Choosing N-representability conditions beyond P, Q and G: 8 electrons in 7 orbitals of the molecule NC=CO with its C2–C3 bond stretched to 1.55 Å

The molecule C₂H₅NO (SMILES NC=CO, with its heavy atoms numbered from the left), with its C2–C3 bond stretched from 1.33 to 1.55 Å. Bond lengths in Å: C3–H8 1.08. We keep 8 electrons in 7 atom-centred combinations of RHF/6-31G* orbitals, and freeze the other 24. They are 1 = sp(C3→H8), 2 = s(H8), 3 = sp(C2→C3), 4 = sp(C3→C2), 5 = p(O), 6 = p(C2), 7 = p(C3).

H = Σ h_pq E_pq + ½ Σ (pq|rs)(E_pq E_rs − δ_qr E_ps), where E_pq = a_p†a_q + b_p†b_q, and a and b annihilate up and down electrons. Our bounds are for this finite model, defined by these rounded integrals, with h_pq = h_qp, (pq|rs) = (qp|rs) = (rs|pq) and all others zero. Repulsion integrals under 4 were replaced by their mean field. All energies are in millihartree.
h11 = −3456, h22 = −2546, h33 = −2973, h44 = −3503, h55 = −2886, h66 = −2463, h77 = −3189, h12 = −411, h13 = −47, h14 = −76, h15 = 3, h17 = −1, h23 = −56, h24 = −71, h25 = −1, h26 = 2, h27 = −1, h34 = −443, h36 = 2, h37 = 1, h45 = −1, h46 = 1, h47 = −3, h56 = 2, h57 = −104, h67 = −94
(11|11) = 838, (11|22) = 510, (11|33) = 359, (11|44) = 624, (11|55) = 328, (11|66) = 285, (11|77) = 600, (22|22) = 811, (22|33) = 248, (22|44) = 359, (22|55) = 243, (22|66) = 212, (22|77) = 370, (33|33) = 805, (33|44) = 501, (33|55) = 228, (33|66) = 596, (33|77) = 372, (44|44) = 809, (44|55) = 321, (44|66) = 372, (44|77) = 594, (55|55) = 787, (55|66) = 198, (55|77) = 328, (66|66) = 587, (66|77) = 307, (77|77) = 583
(12|12) = 14, (13|13) = 6, (14|14) = 50, (17|17) = 69, (24|24) = 10, (27|27) = 5, (34|34) = 14, (36|36) = 71, (47|47) = 71, (57|57) = 4, (67|67) = 6
(11|12) = 8, (11|13) = 27, (11|14) = 10, (11|34) = −12, (11|57) = −5, (11|67) = −15, (22|12) = 22, (22|13) = 16, (22|14) = 8, (22|24) = −37, (22|34) = −4, (22|67) = −4, (33|12) = −8, (33|13) = −29, (33|14) = 10, (33|23) = −5, (33|24) = 21, (33|34) = 14, (33|56) = 5, (33|57) = −6, (44|12) = −23, (44|14) = 5, (44|24) = 36, (44|34) = 15, (44|57) = −7, (55|12) = −6, (55|13) = 10, (55|14) = −29, (55|24) = 11, (55|34) = −6, (55|56) = 4, (55|67) = −4, (66|12) = −4, (66|13) = −21, (66|14) = 8, (66|23) = −4, (66|24) = 14, (66|56) = 6, (66|57) = −5, (66|67) = −9, (77|12) = −9, (77|13) = 12, (77|14) = 6, (77|24) = 16, (77|67) = −8
(12|14) = 4, (12|24) = −5, (13|14) = −5, (14|24) = −7, (14|57) = −5, (15|47) = −4, (16|17) = −6, (16|36) = −4, (17|27) = 4, (17|36) = 7, (17|37) = 4, (17|45) = −4, (17|47) = 36, (27|47) = 4, (34|67) = 6, (36|37) = 6, (36|46) = 5, (36|47) = 20, (37|47) = 4, (45|47) = −5, (46|47) = 7

How cheaply can we bound the energy E of the lowest singlet to within 0.2? The variational 2-RDM (two-electron reduced density matrix) lower bound, or bootstrap, is a semidefinite program. Its unknowns are the one- and two-body moments (expectation values), and it minimizes ⟨H⟩ under conditions that the true state meets. The moments that it finds, the minimizer, need not be those of any state. They can be taken real, and averaged over spin rotations. We start with the sum rules ⟨N⟩ = 8, ⟨E_pq N⟩ = 8⟨E_pq⟩ and ⟨S²⟩ = 0, and with ⟨O†O⟩ ≥ 0 for every O that removes two electrons (the P condition), adds two (Q) or moves one (G). At each step we try further conditions, going on to larger ones, up to a limit, if none gains much. We shortlist them by their results, and from that list keep the cheapest that meets the target, or else the cheapest that gains at least nine tenths as much as the best.

For orbital 1, say, α1 = a1†a1, β1 = b1†b1, α1′ = 1 − α1, n1 = E11, m1 = 2 − n1, q1 = n1 − 1, S1 is its spin, and z1 and s1 project on zero and single occupation. A configuration lists the number of electrons in each orbital. The upper bound comes from a trial state, here the lowest singlet eigenvector, at −15390.656. Its main configurations, with their weights rounded down, are 1111211 21.6%, 2011211 9.8%, 1102211 7.7%, 1120211 7.5%, 0211211 5.8%, 1111202 4.4%. Numbers are computed in floating point unless they are called proved. Proved bounds are rounded outwards. Unproved energies and gains can be off by 1 in their last digit, as we round them so that they add up. Working uses the printed numbers, an expectation value given without working uses the unrounded moments, and a 0 may be a small number rounded.

Step 1. P, Q and G give −15396.722, which leaves a gap of 6.066. We show a few of the moments, rounded, in units of 10⁻⁴. We mostly pick ones that differ a lot from the trial state's, or that a test below depends on.
moment | meaning | trial state | minimizer
S1·S2 | spin correlation of sp(C3→H8) and s(H8) | −4314 | −4378
S1·S6 | spin correlation of sp(C3→H8) and p(C2) | −181 | −312
S1·S7 | spin correlation of sp(C3→H8) and p(C3) | 173 | 292
S2·S6 | spin correlation of s(H8) and p(C2) | 168 | 288
S2·S7 | spin correlation of s(H8) and p(C3) | −184 | −304
E41 | an electron from sp(C3→H8) to sp(C3→C2) | 197 | 208
E41² | a pair from sp(C3→H8) to sp(C3→C2) | −53 | −126
Against the trial state, the minimizer changes the terms of H that move no electrons by −9.81. Among the others, it saves most on moving an electron from sp(C3→H8) to sp(C3→C2) (−1.55).

Erdahl's T1 condition is ⟨O†O + OO†⟩ ≥ 0 for any sum O of products of three annihilators. The three-body terms cancel. T2 is like T1, but for products of a creator followed by two annihilators. The negative eigenvalues of the whole T1 matrix, over spin orbitals, add up to −1308 in those units, with most weight on products of the orbitals 127 (7%), 126 (7%), 346 (6%) and 347 (5%). Those of T2 add up to −6367, led by 6†12 (3%), 7†12 (3%), 7†46 (2%) and 7†34 (2%).

To find the numbered tests, we scan thousands of simple inequalities at the minimizer, and pick a few that it breaks, favouring short ones with a large estimated gain. For contrast, we sometimes add one that it meets.

(1) An odd number of electrons in sp(C3→H8), s(H8) and p(C2) leaves a net spin. With Y = q1 + q2 − q6 and T = S1 + S2 + S6, Y + 2Tz is odd, so its square is at least 1, and averaging over rotations gives 3Y² + 4T² ≥ 3.
⟨Y²⟩ = ⟨3 − s1 − s2 − s6 + 2 q1q2 − 2 q1q6 − 2 q2q6⟩ = 30000 − 5840 − 5856 − 6999 + 2(−4143) − 2(190) − 2(−178) = 2995
⟨T²⟩ = ⟨¾ s1 + ¾ s2 + ¾ s6 + 2 S1·S2 + 2 S1·S6 + 2 S2·S6⟩ = ¾(5840) + ¾(5856) + ¾(6999) + 2(−4378) + 2(−312) + 2(288) ≈ 5217
⟨3Y² + 4T² − 3⟩ = 3(2995) + 4(5217) − 30000 = −147, which is impossible. The trial state gives 105.

(2) This tests the spins and occupations of sp(C3→H8), s(H8) and p(C2) with the T2 operators u = b1†a1a2 and v = b6†a2a6, writing (u,v) for ⟨u†v + vu†⟩.
(u,u) = ⟨α1β1′α2 + α1′β1α2′⟩ = ⟨½ s1 + ⅔ S1·S2⟩ = ½(5840) + ⅔(−4378) ≈ 1.3
(v,v) = ⟨α2α6β6′ + α2′α6′β6⟩ = ⟨½ s6 + ⅔ S2·S6⟩ = ½(6999) + ⅔(288) = 3691.5
(u,v) = ⟨a1†b6†b1a6⟩ = ⟨−⅔ S1·S6⟩ = −⅔(−312) = 208
For O = 20u − v, (O,O) = 400(1.3) + 3691.5 − 40(208) = −4108.5, which is impossible. The trial state gives 2592. Mixing in 4108.5/6700.5 ≈ 61% of the trial state would repair it, so alone it can close at most that much of the gap.

T2′ extends T2 by letting each of its two squares add its own single annihilators, on any of the same orbitals, to O. Braces limit O to some orbitals. Three sets in braces give the orbitals for each of O's three factors. Doublet or quartet limits O to that spin. We can ask that a few orbitals have a positive reduced density matrix, with only the electron numbers and spins that the other orbitals can complete. Its higher moments are new unknowns, shared with any other condition on those orbitals. Occupation probabilities are only the diagonal of a density matrix: each pattern of up and down electrons on the orbitals gets a nonnegative probability.
A condition's cost is its number of Lagrange multipliers: one for an equation or inequality, and r(r + 1)/2 for each spin block with r rows, which makes 3724 for P, Q and G. Its least eigenvalue is that of its matrix at the current minimizer, in the moments' units, with a row for each distinct product of operators. Its gain is the rise in the bound when we add it and solve again. A density matrix has a row for each allowed state. Higher moments are chosen to make the least eigenvalue as large as possible, even where kept conditions share them.
To search for good orbitals for a type of condition, we estimate the gains of many choices, solve with up to three of the most promising, and list the best. Other candidates may just take the orbitals of a numbered test. In all we solve with 16 conditions, and list 8.
condition | cost | least eigenvalue | gain
(2) alone | 1 | – | 0.443
occupation probabilities of {1,2,6} | 36 | −0.38 | 0.139
quartet T2 on {1,2,6} | 45 | −15 | 0.752
quartet T1 on {1,2,3,4,6} | 55 | −12 | 0.474
density matrix of {1,2,6} | 105 | −1.6 | 1.061
T2′ on {2,5,6}†{1}{1,2} | 159 | −6.4 | 0.231
density matrices of {1,2,6}, {1,2,7} and {3,4,7} | 315 | −1.9 | 1.240
doublet T1 on {2,3}{1,2,4,7}{1,3,4,7} | 528 | −28 | 1.667
We keep doublet T1 on {2,3}{1,2,4,7}{1,3,4,7}, and the gap falls to 4.399.

Step 2.
moment | meaning | trial state | minimizer
S1·S2 | spin correlation of sp(C3→H8) and s(H8) | −4314 | −4341
S2·S6 | spin correlation of s(H8) and p(C2) | 168 | 237
S2·S7 | spin correlation of s(H8) and p(C3) | −184 | −249
S3·S4 | spin correlation of sp(C2→C3) and sp(C3→C2) | −4248 | −4300
E41 | an electron from sp(C3→H8) to sp(C3→C2) | 197 | 215

The negative eigenvalues of T1 add up to −721, led by 126 (10%), 346 (9%), 347 (8%) and 127 (7%). Those of T2 add up to −3761, led by 7†46 (3%), 6†37 (3%), 7†12 (2%) and 6†67 (2%).

(3) X = m5 − q1 − q2, or 4 less the electrons in sp(C3→H8), s(H8) and p(O), takes integer values, so X² ≥ X.
⟨X⟩ = ⟨m5 − q1 − q2⟩ = 839 − 1096 − (−1093) = 836
⟨X²⟩ = ⟨2 + m5 − s1 − s2 + 2 z5 + 2 q1q2 − 2 q1m5 − 2 q2m5⟩ = 20000 + 839 − 5799 − 5812 + 2(2) + 2(−4179) − 2(67) − 2(−55) = 850
⟨½X(X − 1)⟩ = ½(850) − ½(836) = 7, so it holds. The trial state gives 14.5.

(4) An odd number of electrons in sp(C2→C3), sp(C3→C2) and p(C2) leaves a net spin. With Y = q3 + q4 + q6 and T = S3 + S4 + S6, Y + 2Tz is odd, so 3Y² + 4T² ≥ 3.
⟨Y²⟩ = ⟨3 − s3 − s4 − s6 + 2 q3q4 + 2 q3q6 + 2 q4q6⟩ = 30000 − 5772 − 5777 − 6963 + 2(−4202) + 2(−744) + 2(708) = 3012
⟨T²⟩ = ⟨¾ s3 + ¾ s4 + ¾ s6 + 2 S3·S4 + 2 S3·S6 + 2 S4·S6⟩ = ¾(5772) + ¾(5777) + ¾(6963) + 2(−4300) + 2(329) + 2(−361) = 5220
⟨3Y² + 4T² − 3⟩ = 3(3012) + 4(5220) − 30000 = −84, which is impossible. The trial state gives 73.

(5) This tests the amplitude for moving an electron from sp(C3→H8) to sp(C3→C2) with the T2 operators u = b1†a1a2, v = b4†a1a2 and w = b7†a2a7.
(u,u) = ⟨α1β1′α2 + α1′β1α2′⟩ = ⟨½ s1 + ⅔ S1·S2⟩ = 5.2
(v,v) = ⟨α1α2β4′ + α1′α2′β4⟩ = ⟨¼ + ¼ q1q2 − ¼ q1q4 − ¼ q2q4 + ⅓ S1·S2 + ⅓ S1·S4 + ⅓ S2·S4⟩ = 9.4
(w,w) = ⟨α2α7β7′ + α2′α7′β7⟩ = ⟨½ s7 + ⅔ S2·S7⟩ = 3184.7
(u,v) = ⟨b4†b1 − b4†b1α1 − b4†b1α2⟩ = ⟨−⅓ E41 + ½ E41m1 − ⅓ E41q2 − ⅙ E21E42⟩ = −0.7
(u,w) = ⟨a1†b7†b1a7⟩ = ⟨−⅔ S1·S7⟩ = −155.3
(v,w) = ⟨a7†b4†b7a1⟩ = ⟨⅙ E41 + ⅙ E41q7 + ⅓ E71E47⟩ = −54.5
For O = 19u + 5v + w, (O,O) = 361(5.2) + 25(9.4) + 3184.7 + 190(−0.7) + 38(−155.3) + 10(−54.5) = −1282.5, which is impossible. The trial state gives 2503. So alone it can close at most 1282.5/3785.5 ≈ 34% of the gap.

We solve with 30 conditions, and list 12. From a long list like this one we also drop some at random, but never the best of all.
condition | cost | least eigenvalue | gain
(5) alone | 1 | – | 0.061
quartet T2 on {1,2,7} | 45 | −7.9 | 0.056
density matrix of {1,2,5} | 105 | 0.02 | 0.000
density matrix of {3,4,6} | 105 | −0.70 | 0.131
T1 on {1,2}{6,7}{1,2,4} | 157 | −33 | 0.329
density matrices of {1,2,3}, {1,2,6}, {1,2,7} and {3,4,6} | 420 | −0.98 | 0.442
doublet T1 on {6,7}{1,2,3,4}{1,2,3,4} | 528 | −36 | 0.682
T2′ on {1,4,5,6,7}†{2}{1,6} | 583 | −8.2 | 0.081
T1 on {1,2,4,6,7} | 875 | −34 | 0.464
density matrices of {1,2,3,7} and {1,2,4,7} | 1804 | −0.39 | 1.212
T1 on {1,2,3,4,6,7} | 2695 | −38 | 1.989
T2′ on {1,2,3,4,6,7}†{2,6}{1,4,6} | 3546 | −20 | 0.557
We keep T1 on {1,2,3,4,6,7}, and the gap falls to 2.410.

Step 3.
moment | meaning | trial state | minimizer
q6 | excess electrons in p(C2) | 278 | 312
S1·S7 | spin correlation of sp(C3→H8) and p(C3) | 173 | 198
S2·S7 | spin correlation of s(H8) and p(C3) | −184 | −209
E41 | an electron from sp(C3→H8) to sp(C3→C2) | 197 | 211
E75 | an electron from p(O) to p(C3) | 2769 | 2821

The negative eigenvalues of T1 add up to −195, led by 466 (9%), 377 (6%), 347 (6%) and 667 (5%).

condition | cost | least eigenvalue | gain
quartet T1 | 630 | −1.5 | 0.050
density matrices of {1,3,6,7} and {3,4,6,7} | 1804 | −0.30 | 0.605
density matrices of {1,2,3,7} and {1,2,4,7} | 1804 | −0.12 | 0.277
doublet T1 on {2,6,7}{2,3,4,6,7}{1,2,3,5,6,7} | 3003 | −12 | 0.427
We keep the density matrices of {1,3,6,7} and {3,4,6,7}, and the gap falls to 1.805.

Step 4.
moment | meaning | trial state | minimizer
S1·S7 | spin correlation of sp(C3→H8) and p(C3) | 173 | 190
S2·S7 | spin correlation of s(H8) and p(C3) | −184 | −200
S5·S7 | spin correlation of p(O) and p(C3) | −206 | −220
E41 | an electron from sp(C3→H8) to sp(C3→C2) | 197 | 216
E75 | an electron from p(O) to p(C3) | 2769 | 2811
Against the trial state, the minimizer changes the terms of H that move no electrons by −1.45. Among the others, it saves most on moving an electron from p(O) to p(C3) (−1.07), then an electron from sp(C3→H8) to sp(C3→C2) (−0.61).

The negative eigenvalues of T1 add up to −142, led by 347 (9%), 667 (6%), 127 (5%) and 346 (5%). Those of T2 add up to −1049, led by 1†12 (3%), 2†12 (3%), 7†12 (2%) and 6†12 (2%).

We solve with 10 conditions, and list 6.
condition | cost | least eigenvalue | gain
quartet T1 | 630 | −1.4 | 0.030
density matrix of {1,3,4,6} | 902 | −0.08 | 0.371
quartet T2 on {1,2,5,6,7} | 1275 | −4.2 | 0.090
doublet T1 on {2,6,7}{2,3,4,6,7}{1,2,3,5,6,7} | 3003 | −5.8 | 0.137
all of T1 | 6958 | −11 | 0.607
T2′ on {1,2,3,4,6,7}†{1,2,3}{1,4,6} | 7731 | −9.9 | 0.218
We keep all of T1, and the gap falls to 1.198.

Step 5.
moment | meaning | trial state | minimizer
S1·S5 | spin correlation of sp(C3→H8) and p(O) | −3 | −9
S2·S5 | spin correlation of s(H8) and p(O) | 2 | 9
S2·S7 | spin correlation of s(H8) and p(C3) | −184 | −194
E41 | an electron from sp(C3→H8) to sp(C3→C2) | 197 | 211
E75 | an electron from p(O) to p(C3) | 2769 | 2787

The negative eigenvalues of T2 add up to −367, led by 3†34 (3%), 2†12 (3%), 4†34 (3%) and 1†12 (3%).

We solve with 9 conditions, and list 6.
condition | cost | least eigenvalue | gain
occupation probabilities of {5,6,7} | 36 | 0.02 | 0.000
T2′ on {1,3,4,6}†{1,2,4,6}{2,3,4,6} | 6073 | −4.2 | 0.179
T2′ on {1,3,4,6,7} | 10455 | −4.9 | 0.280
quartet T2 | 10878 | −4.2 | 0.239
T2′ on {1,2,3,4,6,7} | 30201 | −14 | 0.804
T2′ on {1,2,3,4,5,6,7}†{1,3,6,7}{1,2,3,4,5,6,7} | 51366 | −16 | 0.892
We keep T2′ on {1,2,3,4,6,7}, and the gap falls to 0.394.

Step 6.
moment | meaning | trial state | minimizer
S1·S5 | spin correlation of sp(C3→H8) and p(O) | −3 | −7
S2·S5 | spin correlation of s(H8) and p(O) | 2 | 6
S2·S7 | spin correlation of s(H8) and p(C3) | −184 | −188
E41 | an electron from sp(C3→H8) to sp(C3→C2) | 197 | 199
E75 | an electron from p(O) to p(C3) | 2769 | 2781

The whole T1 matrix has hardly any negative part. The negative eigenvalues of T2 add up to −99, led by 5†15 (5%), 5†45 (4%), 5†25 (3%) and 5†57 (3%).

condition | cost | least eigenvalue | gain
quartet T1 | 630 | 0 | 0.000
quartet T2 | 10878 | −2.1 | 0.025
T2′ on {1,2,3,4,5,6,7}†{1,3,6,7}{1,2,3,4,5,6,7} | 51366 | −6.4 | 0.134
We keep T2′ on {1,2,3,4,5,6,7}†{1,3,6,7}{1,2,3,4,5,6,7}, and the gap falls to 0.260.

We stop here, as the conditions have grown too costly.

These six additions cost 93552, and fall short of the target. Leaving out each addition in turn would lose 0.000, 0.000, 0.003, 0.003, 0.046 and 0.134. For comparison, P, Q and G would leave 1.372 with all of T1 at a cost of 6958, or 0.209 with all of T2′ at a cost of 74781.

For the conditions that we kept, the Lagrange multipliers write H as a constant plus terms with nonnegative expectation values (a sum-of-squares certificate, too long to print). Rounding them and the trial state, checking in exact arithmetic and rounding the result outwards proves −15390.916 ≤ E ≤ −15390.655.
Evaluating the certificate in the trial state shows where the remaining gap is, rounded so as to add up: 0.001 in P, 0.004 in Q, 0.122 in G, 0.018 in the density matrices of {1,3,6,7} and {3,4,6,7}, 0.009 in all of T1, 0.050 in T2′ on {1,2,3,4,6,7} and 0.056 in T2′ on {1,2,3,4,5,6,7}†{1,3,6,7}{1,2,3,4,5,6,7}. The other conditions have under 0.001 each.